A one-dimensional cluster ABCD with contact forces

The real line holds one particle A of mass 2, one particle B of mass 2, one particle C of mass 3 and one particle D of mass 1. H = Σpᵢ²/2mᵢ + Σgᵢⱼδ(xᵢ − xⱼ) over six pairs (ħ = 1), where g(AB) = 1, g(AC) = −2, g(AD) = −4, g(BC) = −1, g(BD) = 1 and g(CD) = −2. Is ABCD stable, and where is the bottom E of its spectrum?

Decimal bounds are rounded outwards (lower ones down, upper ones up). Percentages come from the printed bounds.

A pair of reduced mass μ has the cusp exp(−κ|x|), with κ = −μg: κ(AB) = −1 × 1 = −1, κ(AC) = 2 × 6/5 = 12/5, κ(AD) = 4 × 2/3 = 8/3, κ(BC) = 1 × 6/5 = 6/5, κ(BD) = −1 × 2/3 = −2/3 and κ(CD) = 2 × 3/4 = 3/2. So AC is bound at −½ × 12/5 × 2 = −12/5, AD is bound at −½ × 8/3 × 4 = −16/3, BC is bound at −½ × 6/5 × 1 = −3/5 and CD is bound at −½ × 3/2 × 2 = −3/2.

Hall–Post: the internal kinetic energy is the sum of the pairs' relative ones with weights (mᵢ + mⱼ)/8, and each weight divides that pair's energy. Dropping the AB and BD repulsion leaves E ≥ −(12/5)/(5/8) − (16/3)/(3/8) − (3/5)/(5/8) − (3/2)/(1/2) = −991/45 ≥ −22.0223.

Barta: E is at least the least Hψ/ψ of any positive ψ. The product ψ of the six cusps cancels every δ, and decays in each gap at the rate a = Σκ of the pairs spanning it. With vᵢ = −∂ᵢ ln ψ/mᵢ, the twelve orderings up to reflection have
ordering | a | v | Hψ/ψ = −Σ½mv²
ABCD | 61/15, 28/5, 7/2 | −61/30, −23/30, 7/10, 7/2 | −2606/225
ABDC | 61/15, 28/5, 51/10 | −61/30, −23/30, 1/2, 17/10 | −2066/225
ACBD | 61/15, 131/30, 7/2 | −61/30, −1/10, 13/30, 7/2 | −2354/225
ACDB | 61/15, 131/30, −7/15 | −61/30, −1/10, 29/6, −7/30 | −3574/225
ADBC | 61/15, 67/30, 51/10 | −61/30, 11/6, −43/30, 17/10 | −2746/225
ADCB | 61/15, 67/30, −7/15 | −61/30, 11/6, 9/10, −7/30 | −1594/225
BACD | −7/15, 28/5, 7/2 | 7/30, −91/30, 7/10, 7/2 | −3626/225
BADC | −7/15, 28/5, 51/10 | 7/30, −91/30, 1/2, 17/10 | −3086/225
BCAD | −7/15, 67/30, 7/2 | 7/30, −9/10, −19/30, 7/2 | −1754/225
BDAC | −7/15, 131/30, 51/10 | 7/30, −29/6, −11/30, 17/10 | −3646/225
CABD | 51/10, 131/30, 7/2 | −17/10, 11/30, 13/30, 7/2 | −2426/225
CBAD | 51/10, 67/30, 7/2 | −17/10, 43/30, −19/30, 7/2 | −2906/225
The least value, in BDAC, proves E ≥ −3646/225 ≥ −16.2045. The rate between B and ACD is −7/15, so ψ is not normalizable and is no trial state.

The v need not be a gradient. Squaring ∂ᵢ + mᵢvᵢ proves E ≥ −max Σ½mv² whenever the separation speeds of two neighbours, before and after their exchange, add up to at least −2g: −2 for AB, 4 for AC, 8 for AD, 2 for BC, −2 for BD and 4 for CD. The optimum rounds to this, with v reversed and negated in mirror images.
ordering | v | Σ½mv²
ABCD | −1.39, −1, 0.21, 4.13 | 11.5267
ABDC | −2.12, −1.19, 1.54, 1.7 | 11.4313
ACBD | −2.56, 0.12, 0.99, 2.82 | 11.5315
ACDB | −2.26, 0.28, 3.7, 0.01 | 12.0703
ADBC | −1.31, 2.63, −2.03, 1.35 | 12.0292
ADCB | −2.86, 0.93, 1.51, 0.13 | 12.0491
BACD | 0, −2.26, 0.28, 3.69 | 12.03325
BADC | 0, −2.82, 0.97, 1.56 | 12.07325
BCAD | −0.09, −1.4, 0.06, 4.27 | 12.06815
BDAC | 0, −4.24, −0.03, 1.43 | 12.05705
CABD | −1.69, −0.3, 1.1, 3.44 | 11.50095
CBAD | −1.32, 1.99, −1.35, 2.71 | 12.06825
In BDAC, for instance, BD has −4.24 + 2.34 = −1.9 with DBAC, DA has 4.21 + 3.79 = 8 with BADC and AC has 1.46 + 2.54 = 4 with BDCA. Hence E ≥ −12.07325.

For an upper bound, let the rate in a gap depend freely on the two groups that it separates: a = 5.1 for A–BCD, 0.01 for B–ACD, 4.2 for C–ABD, 4.1 for D–ABC, 5.1 for AB–CD, 4.1 for AC–BD and 4.2 for AD–BC.
ordering | probability, rounded to sum to 1 | v | Σ½mv² | contacts Σga
ABCD | 0.0003 | −2.55, 0, 1/3, 4.1 | 15.07 | 5.1 − 5.1 − 8.2 = −8.2
ABDC | 0.0003 | −2.55, 0, 0.9, 1.4 | 9.848 | 5.1 + 5.1 − 8.4 = 1.8
ACBD | 0.0004 | −2.55, 1/3, 0, 4.1 | 15.07 | −10.2 − 4.1 + 4.1 = −10.2
ACDB | 0.1564 | −2.55, 1/3, 4.09, 0.005 | 15.03 | −10.2 − 8.2 + 0.01 = −18.39
ADBC | 0.0004 | −2.55, 0.9, 0, 1.4 | 9.848 | −20.4 + 4.2 − 4.2 = −20.4
ADCB | 0.1526 | −2.55, 0.9, 419/300, 0.005 | 9.834 | −20.4 − 8.4 − 0.01 = −28.81
BACD | 0.1564 | −0.005, −2.545, 1/3, 4.1 | 15.05 | 0.01 − 10.2 − 8.2 = −18.39
BADC | 0.1526 | −0.005, −2.545, 0.9, 1.4 | 9.822 | 0.01 − 20.4 − 8.4 = −28.79
BCAD | 0.1899 | −0.005, −419/300, 0.05, 4.1 | 11.33 | −0.01 − 8.4 − 16.4 = −24.81
BDAC | 0.1899 | −0.005, −4.09, −0.05, 1.4 | 11.31 | 0.01 − 16.4 − 8.4 = −24.79
CABD | 0.0004 | −1.4, 0.05, 0, 4.1 | 11.35 | −8.4 + 4.1 + 4.1 = −0.2
CBAD | 0.0004 | −1.4, 0, 0.05, 4.1 | 11.35 | −4.2 + 4.2 − 16.4 = −16.4
The unrounded entries give E ≤ −11.9513, and sums of 3, 8 and 24 such functions give −11.9645, −11.9822 and −11.9875 (0.98 s).

Against E ≤ −11.9875, relative gaps are 84% for Hall–Post, 35% for Barta and 0.59% for the unrounded v, whose bound is −12.0582 (30 ms). Dropping the AB repulsion lowers that to −12.163. Dropping the BD repulsion lowers that to −12.152.

The same bound on the fragments gives thresholds of at least −12.0532 for B + ACD, −89/15 for AD + BC, at least −5.3334 for C + ABD, at least −2.5965 for D + ABC, −12/5 for AC + BD, at least −1.7323 for A + BCD and −3/2 for AB + CD. The upper bound is not below the value for B + ACD, so stability is left open.